A particle in a convex pentagon

The vertices are A(2, 0), B(5, 1), C(3, 5), D(1, 3) and E(0, 1). Bound the lowest eigenvalue λ of the continuum −∇² with hard walls.

Bounds are rounded outwards (lower ones down, upper ones up), and mean energies are rounded up. Gaps and errors come from the printed bounds.

Each side has a linear function d that vanishes on it, and a point's distance from it is d/|∇d|.

side | function | length | value at (5/2, 2) | length/distance
AB | d₁ = 3y + 2 − x | √10 | 11/2 | 20/11
BC | d₂ = 11 − 2x − y | 2√5 | 4 | 5/2
CD | d₃ = x + 2 − y | 2√2 | 5/2 | 8/5
DE | d₄ = 2x + 1 − y | √5 | 4 | 5/4
EA | d₅ = x + 2y − 2 | √5 | 9/2 | 10/9

The area is S = 13.5, the perimeter P = 14.935, and the last column adds up to Q = 8.2793. As 3d₁ + 2d₂ + 7d₃ = 42, the inradius is R ≤ 42/(3√10 + 2√5 + 7√2) ≤ 1.761. With j = 2.4048255… the first zero of J₀, the classical inequalities for convex regions give:

name | inequality | bound
Hersch | λ ≥ (π/2R)² | 0.7956
Makai | λ ≥ (πP/4S)² | 0.7549
Faber–Krahn | λ ≥ πj²/S | 1.345
Pólya–Szegő | λ ≤ j²Q/2S | 1.774
Pólya | λ ≤ (πP/2S)² | 3.020

Next, |∇ψ|² = (1/22)(∂xψ − 3∂yψ)² + (3/10)(∂xψ − ∂yψ)² + (4/55)(3∂xψ + 2∂yψ)². The longest chords in these directions are (7/5)×(1, −3) (between C and (22/5, 4/5)), 3×(1, −1) (between B and (2, 4)) and (5/4)×(3, 2) (between E and (15/4, 7/2)). On a chord t×v, the squared derivative along v costs at least π²/t², so λ ≥ π²(25/1078 + 1/30 + 64/1375) ≥ 1.017.

Barta's bound is the infimum of −∇²φ/φ for a positive φ. With φ = d₁^0.7 d₂ d₃^0.5 d₄^0.5 d₅^0.4 that ratio is

2.1/d₁² + 0.5/d₃² + 1.25/d₄² + 1.2/d₅² + 1.4/(d₁d₂) + 2.8/(d₁d₃) + 3.5/(d₁d₄) − 2.8/(d₁d₅) + 1/(d₂d₃) + 3/(d₂d₄) + 3.2/(d₂d₅) − 1.5/(d₃d₄) + 0.4/(d₃d₅).

Exact Bernstein coefficients on 17 triangles show it to be at least 0.948. At (2.6, 2), where d = (5.4, 3.8, 2.6, 4.2, 4.6), it is 0.9511. This bound is below Faber–Krahn's.

Crouzeix–Raviart elements prove λ₂ ≥ 3.46, so Temple's bound is mean − variance/(3.46 − mean). The trial states are d₁d₂d₃d₄d₅ times a polynomial. The mean energy and variance below belong to the polynomial that is best for Temple, and Rayleigh's upper bound has its own.

degree | terms | mean | variance | Temple | Rayleigh | gap/Rayleigh | time
0 | 1 | 1.817 | 2.197 | 0.479 | 1.817 | 74% | 6 ms
1 | 3 | 1.6113 | 0.824 | 1.165 | 1.553 | 25% | 7 ms
2 | 6 | 1.812 | 0.928 | 1.248 | 1.540 | 19% | 9 ms
4 | 15 | 1.922 | 0.886 | 1.345 | 1.514 | 11% | 20 ms
6 | 28 | 1.937 | 0.850 | 1.378 | 1.508 | 8.6% | 30 ms
8 | 45 | 1.965 | 0.850 | 1.396 | 1.5043 | 7.2% | 40 ms

Lehmann–Goerisch with 571 quintic finite-element functions gives 1.501652 ≤ λ ≤ 1.501656. Measured from the latter, Temple's error at degree 8 is about 40 times Rayleigh's. At D, with 161.6°, ψ grows as r^1.11, but these polynomials as r².